Bounds on the charge dispersion of a superconducting island with Josephson energy −6 cos φ − cos 2φ + 1.2 cos 3φ

A superconducting island has H = 4(n − g)² + V in units of its charging energy e²/2C, with V = −6 cos φ − cos 2φ + 1.2 cos 3φ. The phase φ has period 2π, and n = −i d/dφ counts Cooper pairs, with no cut-off. The offset charge is g. V has local minima of −5.81 at φ ≈ ±0.257; a local minimum of 3.80 at φ = π; a local maximum of −5.80 at φ = 0; local maxima of 5.09 at φ ≈ ±2.33. Bound the charge dispersion, Δ, which is the ground energy at g = ½ minus that at g = 0.

Bounds, including derived ones, are rounded outwards (lower ones down, upper ones up). The relative width of Δ's interval comes from the printed numbers.

Gauging g away makes ψ periodic at g = 0 and antiperiodic at g = ½. Let E₀ be the lowest periodic level, and E₊ and E₋ the lowest even and odd antiperiodic ones, so that Δ = min(E₊, E₋) − E₀. In z = cos φ, V = 4.8z³ − 2z² − 9.6z + 1. Each of these states has the sign of a known function G, so μₜ = ∫zᵗ Gψ dφ are moments of a positive measure (Handy and Bessis). Write (H − E)Gh = GR, with primes for d/dz. Then ∫GRψ = 0 for h = zᵗ is their recursion, and their Hankel minors are nonnegative.
For E₀, with G = 1 and μ₀ = 1:
  R = (4z² − 4)h″ + 4zh′ + (4.8z³ − 2z² − 9.6z + 1 − E)h
  4.8μₜ₊₃ − 2μₜ₊₂ − 9.6μₜ₊₁ + [(4t² + 1) − E]μₜ − 4t(t − 1)μₜ₋₂ = 0
  μ₃ = (−5 + 5E + 48μ₁ + 10μ₂)/24
  μ₄ = (−25 + 25E − 60μ₁ + 60Eμ₁ + 626μ₂)/288
  μ₅ = (4195 + 1565E + 13524μ₁ + 300Eμ₁ − 6230μ₂ + 720Eμ₂)/3456
  μ₂μ₄ − μ₃² = (−25 + 50E − 25E² + 480μ₁ − 480Eμ₁ + 50μ₂ − 50Eμ₂ − 2304μ₁² − 1080μ₁μ₂ + 120Eμ₁μ₂ + 1152μ₂²)/576 ≥ 0
For E₊, with G = cos(φ/2) and μ₀ = 1:
  R = (4z² − 4)h″ + (8z − 4)h′ + (4.8z³ − 2z² − 9.6z + 2 − E)h
  4.8μₜ₊₃ − 2μₜ₊₂ − 9.6μₜ₊₁ + [2(2t² + 2t + 1) − E]μₜ − 4tμₜ₋₁ − 4t(t − 1)μₜ₋₂ = 0
  μ₃ = (−10 + 5E + 48μ₁ + 10μ₂)/24
  μ₄ = (190 + 25E − 360μ₁ + 60Eμ₁ + 626μ₂)/288
  μ₅ = (3830 + 1565E + 17784μ₁ + 300Eμ₁ − 12710μ₂ + 720Eμ₂)/3456
  μ₂μ₄ − μ₃² = (−100 + 100E − 25E² + 960μ₁ − 480Eμ₁ + 580μ₂ − 50Eμ₂ − 2304μ₁² − 1680μ₁μ₂ + 120Eμ₁μ₂ + 1152μ₂²)/576 ≥ 0
For E₋, with G = sin(φ/2) and μ₀ = 1:
  R = (4z² − 4)h″ + (8z + 4)h′ + (4.8z³ − 2z² − 9.6z + 2 − E)h
  4.8μₜ₊₃ − 2μₜ₊₂ − 9.6μₜ₊₁ + [2(2t² + 2t + 1) − E]μₜ + 4tμₜ₋₁ − 4t(t − 1)μₜ₋₂ = 0
  μ₃ = (−10 + 5E + 48μ₁ + 10μ₂)/24
  μ₄ = (−290 + 25E − 360μ₁ + 60Eμ₁ + 626μ₂)/288
  μ₅ = (1430 + 1565E + 6264μ₁ + 300Eμ₁ − 12710μ₂ + 720Eμ₂)/3456
  μ₂μ₄ − μ₃² = (−100 + 100E − 25E² + 960μ₁ − 480Eμ₁ − 380μ₂ − 50Eμ₂ − 2304μ₁² − 1680μ₁μ₂ + 120Eμ₁μ₂ + 1152μ₂²)/576 ≥ 0

An h with R > 0 contradicts this, and so excludes E. For G = 1 and E = −3.041,
  h = −z⁵ − 3z⁴ + 0.2z³ + 20z² + 48.04z + 39.62
  h′ = −5z⁴ − 12z³ + 0.6z² + 40z + 48.04
  h″ = −20z³ − 36z² + 1.2z + 40
  R = −4.8z⁸ − 12.4z⁷ + 16.56z⁶ + 20.359z⁵ − 15.451z⁴ − 9.8958z³ + 4.396z² + 1.13764z + 0.10442
R is positive for −1 < z < 1, with minimum 0.0088 at z ≈ 0.740. As h > 0 too, the local energy E + R/h exceeds E, and E₀ > −3.041 (Barta).
For G = 1 and E = −3.035,
  h = z⁵ + 3z⁴ − 0.24z³ − 19.9z² − 47.8z − 39.31
  h′ = 5z⁴ + 12z³ − 0.72z² − 39.8z − 47.8
  h″ = 20z³ + 36z² − 1.44z − 39.8
  R = 4.8z⁸ + 12.4z⁷ − 16.752z⁶ − 19.805z⁵ + 16.769z⁴ + 8.3436z³ − 5.1965z² − 0.937z + 0.58415
R is positive for −1 < z < 1, with minimum 0.0035 at z ≈ 0.925. Here h < 0, so the local energy E + R/h is below E, and E₀ < −3.035.
For G = cos(φ/2) and E = −3,
  h = −z⁵ − 5z⁴ − 6z³ + 25.6z² + 86.5z + 110.3
  h′ = −5z⁴ − 20z³ − 18z² + 51.2z + 86.5
  h″ = −20z³ − 60z² − 36z + 51.2
  R = −4.8z⁸ − 22z⁷ − 9.2z⁶ + 57.88z⁵ + 16.6z⁴ − 47.32z³ + 3.4z² + 4.82z + 0.7
R is positive for −1 < z < 1, with minimum 0.022 at z ≈ 0.665. Also h > 0, so E₊ > −3.
For G = cos(φ/2) and E = −2.991,
  h = z⁵ + 7z⁴ + 7z³ − 32z² − 109.7z − 138.84
  h′ = 5z⁴ + 28z³ + 21z² − 64z − 109.7
  h″ = 20z³ + 84z² + 42z − 64
  R = 4.8z⁸ + 31.6z⁷ + 10z⁶ − 109.809z⁵ + 45.177z⁴ + 39.105z³ − 16.912z² − 4.2487z + 1.84956
R is positive for −1 < z < 1, with minimum 0.075 at z ≈ 0.397. Here h < 0, so the local energy E + R/h is below E, and E₊ < −2.991.
Together these prove 0.035 < E₊ − E₀ < 0.05. The table has the best bounds found as more moments are used, each with an exactly checked h. Diagonalization guides the search for E.

moments up to | E₀ | E₊ | E₋ | Δ | seconds
z⁴ | [−4.3, 1.1] | [−3.8, −2.4] | [−0.6, 5.8] | ≤ 1.9 | 0.07
z⁶ | [−3.35, −2.68] | [−3.13, −2.78] | [2.40, 3.07] | ≤ 0.57 | 0.07
z⁸ | [−3.0405, −3.0356] | [−2.9990, −2.9923] | [2.6332, 2.6416] | [0.0366, 0.0482] | 0.09
z¹⁰ | [−3.03846, −3.03762] | [−2.99556, −2.99536] | [2.6368, 2.63783] | [0.04206, 0.04310] | 0.1
z¹² | [−3.038043, −3.038030] | [−2.9954493, −2.9954445] | [2.6373789, 2.6373862] | [0.0425807, 0.0425985] | 0.1

The last interval for Δ has a width of 4.2×10⁻⁴ times its midpoint. At g = ½ the ground state is even about φ = 0 in this gauge, and the first excitation energy lies in [5.6328234, 5.6328355].

The same method gives Δ as the capacitance is scaled, with V and the unit of energy kept.

factor | Δ
0.5 | [0.38201, 0.38234]
1 | [0.0425807, 0.0425985]
2 | [0.001962260, 0.001962284]
3 | [0.000192823, 0.000192884]